Order of two Bloch levels at X in an orthorhombic lattice with space group Pccm

A particle in the infinite continuum has H = −∇² + V, with

V = −0.8 C₁ + 0.6 C₂ + 1.5 C₃
C₁ = cos x
C₂ = cos y
C₃ = sin x sin y cos z

The coordinates are the phases bᵢ·r of the cell's reciprocal basis, so ∇² = ∂x² + 1.5∂y² + 0.5∂z², with energies in units of ħ²b₁²/2m. Reciprocal vectors G = (h, j, l) have integer entries, and |G|² = h² + 1.5j² + 0.5l².

At Bloch vector k = (1/2, 0, 0), sector A is even under (x, y, z) → (x, y, −z) and (x, −y, −z + π), and odd under (−x, y, z + π). Sector B is even under (−x, y, z + π), (x, −y, z + π) and (x, y, −z). Bound their lowest levels, E_A and E_B, and Δ = E_B − E_A.

Bounds are rounded outwards (lower ones down, upper ones up). Percentages, and bounds on Δ for this V, come from the printed numbers.

Term by term V ≥ −(0.8×1 + 0.6×1 + 1.5×1) = −2.9, and subdividing the cell proves V ≥ v = −1.84.

Sector A has symmetrized waves of kinetic energy 0.25, 1.75, 2.25, …, of which nine are needed.

function | kinetic energy t | mean square
f₁ = sin(x/2) | 0.25 | 1/2
f₂ = sin(x/2) cos y | 1.75 | 1/4
f₃ = sin(3x/2) | 2.25 | 1/2
f₄ = cos(x/2) sin y cos z | 2.25 | 1/8
f₅ = sin(3x/2) cos y | 3.75 | 1/4
f₆ = cos(3x/2) sin y cos z | 4.25 | 1/8
f₇ = sin(x/2) cos 2y | 6.25 | 1/4
f₈ = cos(x/2) sin 2y cos z | 6.75 | 1/8
f₉ = cos(3x/2) sin 2y cos z | 8.75 | 1/8

C₁f₁ = −(1/2) f₁ + (1/2) f₃
C₂f₁ = f₂
C₃f₁ = (1/2) f₄ − (1/2) f₆
Vf₁ = 0.4 f₁ + 0.6 f₂ − 0.4 f₃ + 0.75 f₄ − 0.75 f₆
C₁f₂ = −(1/2) f₂ + (1/2) f₅
C₂f₂ = (1/2) f₁ + (1/2) f₇
C₃f₂ = (1/4) f₈ − (1/4) f₉
Vf₂ = 0.3 f₁ + 0.4 f₂ − 0.4 f₅ + 0.3 f₇ + 0.375 f₈ − 0.375 f₉

So f₁ has energy θ = 0.25 + 0.4 = 0.65, and squared couplings (after normalization) w₂ = 0.6²/2 = 0.18, w₃ = 0.4² = 0.16, w₄ = 0.75²/4 = 0.140625 and w₆ = 0.75²/4 = 0.140625. Orthogonal to f₁ and f₂, H ≥ t + v ≥ 2.25 − 1.84 = 0.41. So E = −0.1 is a lower bound if the Schur complement of H − E on f₁ and f₂ is nonnegative. Each other function lowers that by at most the product of its couplings over t + v − E, which leaves 1/2 × [[a, b], [b, c]], with
a = 0.75 − 0.300625/0.51 − 0.140625/2.51 ≥ 0.104
c = 1.125 − 0.08/2.01 − 0.045/4.51 − (9/256)/5.01 − (9/256)/7.01 ≥ 1.063
b = 0.3
As a > 0 and ac ≥ b², E_A ≥ −0.1. From above, f₁ + u f₂ has energy (0.65 + 0.6 u + 1.075 u²)/(1 + 0.5 u²), and u = −0.37 gives E_A ≤ 0.54.

Sector B starts at t = 0.25, 1.75, 2.25, …, of which nine are needed.

function | t | mean square
g₁ = cos(x/2) | 0.25 | 1/2
g₂ = cos(x/2) cos y | 1.75 | 1/4
g₃ = cos(3x/2) | 2.25 | 1/2
g₄ = sin(x/2) sin y cos z | 2.25 | 1/8
g₅ = cos(3x/2) cos y | 3.75 | 1/4
g₆ = sin(3x/2) sin y cos z | 4.25 | 1/8
g₇ = cos(x/2) cos 2y | 6.25 | 1/4
g₈ = sin(x/2) sin 2y cos z | 6.75 | 1/8
g₉ = sin(3x/2) sin 2y cos z | 8.75 | 1/8

C₁g₁ = (1/2) g₁ + (1/2) g₃
C₂g₁ = g₂
C₃g₁ = (1/2) g₄ + (1/2) g₆
Vg₁ = −0.4 g₁ + 0.6 g₂ − 0.4 g₃ + 0.75 g₄ + 0.75 g₆
C₁g₂ = (1/2) g₂ + (1/2) g₅
C₂g₂ = (1/2) g₁ + (1/2) g₇
C₃g₂ = (1/4) g₈ + (1/4) g₉
Vg₂ = 0.3 g₁ − 0.4 g₂ − 0.4 g₅ + 0.3 g₇ + 0.375 g₈ + 0.375 g₉

Here θ = 0.25 − 0.4 = −0.15, and w₂ = 0.6²/2 = 0.18, w₃ = 0.4² = 0.16, w₄ = 0.75²/4 = 0.140625 and w₆ = 0.75²/4 = 0.140625. Keeping g₁ and g₂, with E = −0.595 below 2.25 − 1.84:
a = 0.445 − 0.300625/1.005 − 0.140625/3.005 ≥ 0.099
c = 0.9725 − 0.08/2.505 − 0.045/5.005 − (9/256)/5.505 − (9/256)/7.505 ≥ 0.9205
b = 0.3
As a > 0 and ac ≥ b², E_B ≥ −0.595. From above, g₁ + u g₂ has energy (−0.15 + 0.6 u + 0.675 u²)/(1 + 0.5 u²), and u = −0.37 gives E_B ≤ −0.261.

So far −1.135 ≤ Δ ≤ −0.161, which already puts B lower. Now let P project on a sector's n functions of least kinetic energy, listed above or not. Ritz's upper bound ignores the rest. Schur's lower bound keeps the couplings to them, but lowers V to −1.84 among them. Aronszajn's lowers W = V + 1.84 ≥ 0 to WP(PWP)⁻¹PW, and also bounds the second level, which Temple's inequality needs.

sector | n | Ritz (upper) | Schur | Aronszajn | Temple | (upper − best lower)/splitting | time
A | 1 | 0.65 | −0.39 | −0.27 | no bound | 134% | 7 ms
A | 5 | 0.325 | 0.260 | 0.266 | 0.192 | 8.6% | 7 ms
A | 13 | 0.2964 | 0.2856 | 0.2864 | 0.2523 | 1.5% | 8 ms
A | 31 | 0.288311 | 0.288207 | 0.288211 | 0.287397 | 0.015% | 10 ms
A | 73 | 0.28822101 | 0.28822086 | 0.28822086 | 0.28821855 | 2.2×10⁻⁵% | 23 ms
B | 1 | −0.15 | −0.74 | −0.62 | −2.99 | 69% | 6 ms
B | 5 | −0.351 | −0.426 | −0.417 | −0.485 | 9.6% | 8 ms
B | 13 | −0.3932 | −0.3978 | −0.3976 | −0.4099 | 0.64% | 9 ms
B | 31 | −0.396740 | −0.396802 | −0.396800 | −0.397177 | 0.0088% | 18 ms
B | 73 | −0.39679366 | −0.39679373 | −0.39679373 | −0.39679450 | 1.0×10⁻⁵% | 25 ms

Hence −0.68501474 ≤ Δ ≤ −0.68501452, and B is lower. Among all the levels at this k (uncertified), E_A is band 4 and E_B is band 1.

First-order perturbation theory gives Δ = −0.8. Second order gives 0.65 − 0.18/1.5 − 0.300625/2 − 0.140625/4 ≈ 0.3445 for A, which is provably too high, by about 8.2% of |Δ|. For B it gives −0.15 − 0.18/1.5 − 0.300625/2 − 0.140625/4 ≈ −0.4555, which is provably too low, by about 8.6% of |Δ|.

By Hellmann–Feynman, ⟨C⟩ is a level's slope in that term's amplitude. The means in the converged states are uncertified, and the last column is proved.

term | mean in f₁ | in state A | in g₁ | in state B | Δ without the term
C₁ | −1/2 | −0.16 | 1/2 | 0.62 | [−0.000001, 0.000001]
C₂ | 0 | −0.31 | 0 | −0.34 | [−0.675, −0.674]
C₃ | 0 | −0.20 | 0 | −0.09 | [−0.770, −0.769]